CH₃ torsion in methaneselenol: the A–E splitting

The CH₃ group of methaneselenol (SMILES C[SeH]) turns about its C–Se bond. In cm⁻¹, on 2π-periodic functions,

H = −13 d²/dφ² + V, V = 337(1 − cos 3φ)/2 − 3(1 − cos 6φ)/2.

V was fitted to CCSD(T)/def2-TZVPP energies along a relaxed scan, and F = 13 comes from the reduced moment of inertia; the rounded numbers define H.

H mixes the waves exp(imφ) only within a class of m modulo 3. Let E_A and E_E be the lowest levels for m ≡ 0 and m ≡ 1, and bound δ = E_E − E_A. All claims are about this model, not about experiment.

Bounds, including derived ones, are rounded outwards (lower ones down, upper ones up). Widths, ratios and the difference of two Ritz values come from the printed numbers.

With c = cos 3φ, V = 165.5 − 168.5c + 3c² ≥ 0. The positive function exp(bc) has local energy Hψ/ψ = V + 117(bc − b²(1 − c²)). At b = 0.7 that is 108.17 − 86.6c + 60.33c², least at c = 0.718, so by Barta's inequality both levels are at least 77.0.

In plane waves the diagonal is 13m² + 167, and m is coupled to m ± 3 by −84.25 and to m ± 6 by 0.75. For E_E keep the 3 waves m = −2, 1, 4, whose diagonal entries are 219, 180, 375. The lowest eigenvector of this block is about (0.550, 0.800, 0.241), and gives E_E ≤ 96.8.

Since V ≥ 0 and E_E ≤ 96.8, on the omitted waves H − E_E is at least the diagonal matrix 13m² − 96.8, which is 228.2 at m = −5, 540.2 at m = 7, 735.2 at m = −8 and 1203.2 at m = 10, and larger beyond. Eliminating them (a Schur complement) therefore takes at most Σₘ H_am H_mb/(13m² − 96.8) from the block, as a matrix in a and b. The corners lose 84.25²/228.2 + 0.75²/735.2 = 31.105 at m = −2 and 84.25²/540.2 + 0.75²/1203.2 = 13.140 at m = 4; the off-diagonal entries beside them lose −0.277 and −0.117, and the diagonal loses 0.00351 at m = 1. With 85.7 subtracted from its diagonal, the lowered block has the positive pivots 102.2, 25.30, 0.42. So E_E ≥ 85.7.

Keeping more waves of least |m| in each class gives:

waves | E_A | E_E | δ | width/final δ | time
1 | ≤ 167.0 | ≤ 180.0 | no bound | – | 1 ms
3 | [87.64, 92.98] | [85.7, 96.8] | [−8, 10] | 15 | 10 ms
5 | [89.324, 89.370] | [90.50, 90.64] | [1.13, 1.32] | 0.16 | 20 ms
7 | [89.33149, 89.33161] | [90.52890, 90.52938] | [1.19729, 1.19789] | 0.00050 | 30 ms
9 | [89.331506, 89.331507] | [90.528952, 90.528954] | [1.197445, 1.197448] | 2.5×10⁻⁶ | 50 ms

With 1 wave the omitted floor, 117 at |m| = 3, is not above the rounded upper bound 167, so E_A has no Schur bound. Barta's bound misses E_A by 12, or 10 times δ, and the Schur bound overtakes it with 3 waves. The two levels' brackets separate with 5 waves. The difference of two Ritz values is no bound: with 3 waves it is 3.8. For methaneselenol the splitting is 35.898 to 35.899 GHz, 0.0921 of the free rotor's value 13 cm⁻¹.

Changing one thing at a time:

change | waves | E_A | δ | lower end/1.197445
CD₃ (F = 10.4) | 9 | [81.056, 81.057] | [0.5223, 0.5224] | 0.436
CT₃ (F = 9.59) | 9 | [78.168, 78.169] | [0.3772, 0.3773] | 0.315
cos 6φ term dropped | 9 | [90.454, 90.455] | [1.18477, 1.18478] | 0.989
coefficient 337 lowered to 290 | 9 | [81.680, 81.681] | [1.713, 1.714] | 1.43
coefficient 337 raised to 390 | 9 | [97.223, 97.224] | [0.8123, 0.8124] | 0.678

Without the term in cos 6φ H is Mathieu's operator with q = 337/117 ≈ 2.88034. The deep-well formula 702·√(2/π)·q^(3/4)·exp(−4√q) gives 1.395, which is 1.18 times the certified 1.18477.

Gaps and ratios use the printed bounds unless stated. Intermediate decimals and uncertified values are each rounded from full precision. The final splitting is the row with 9 waves.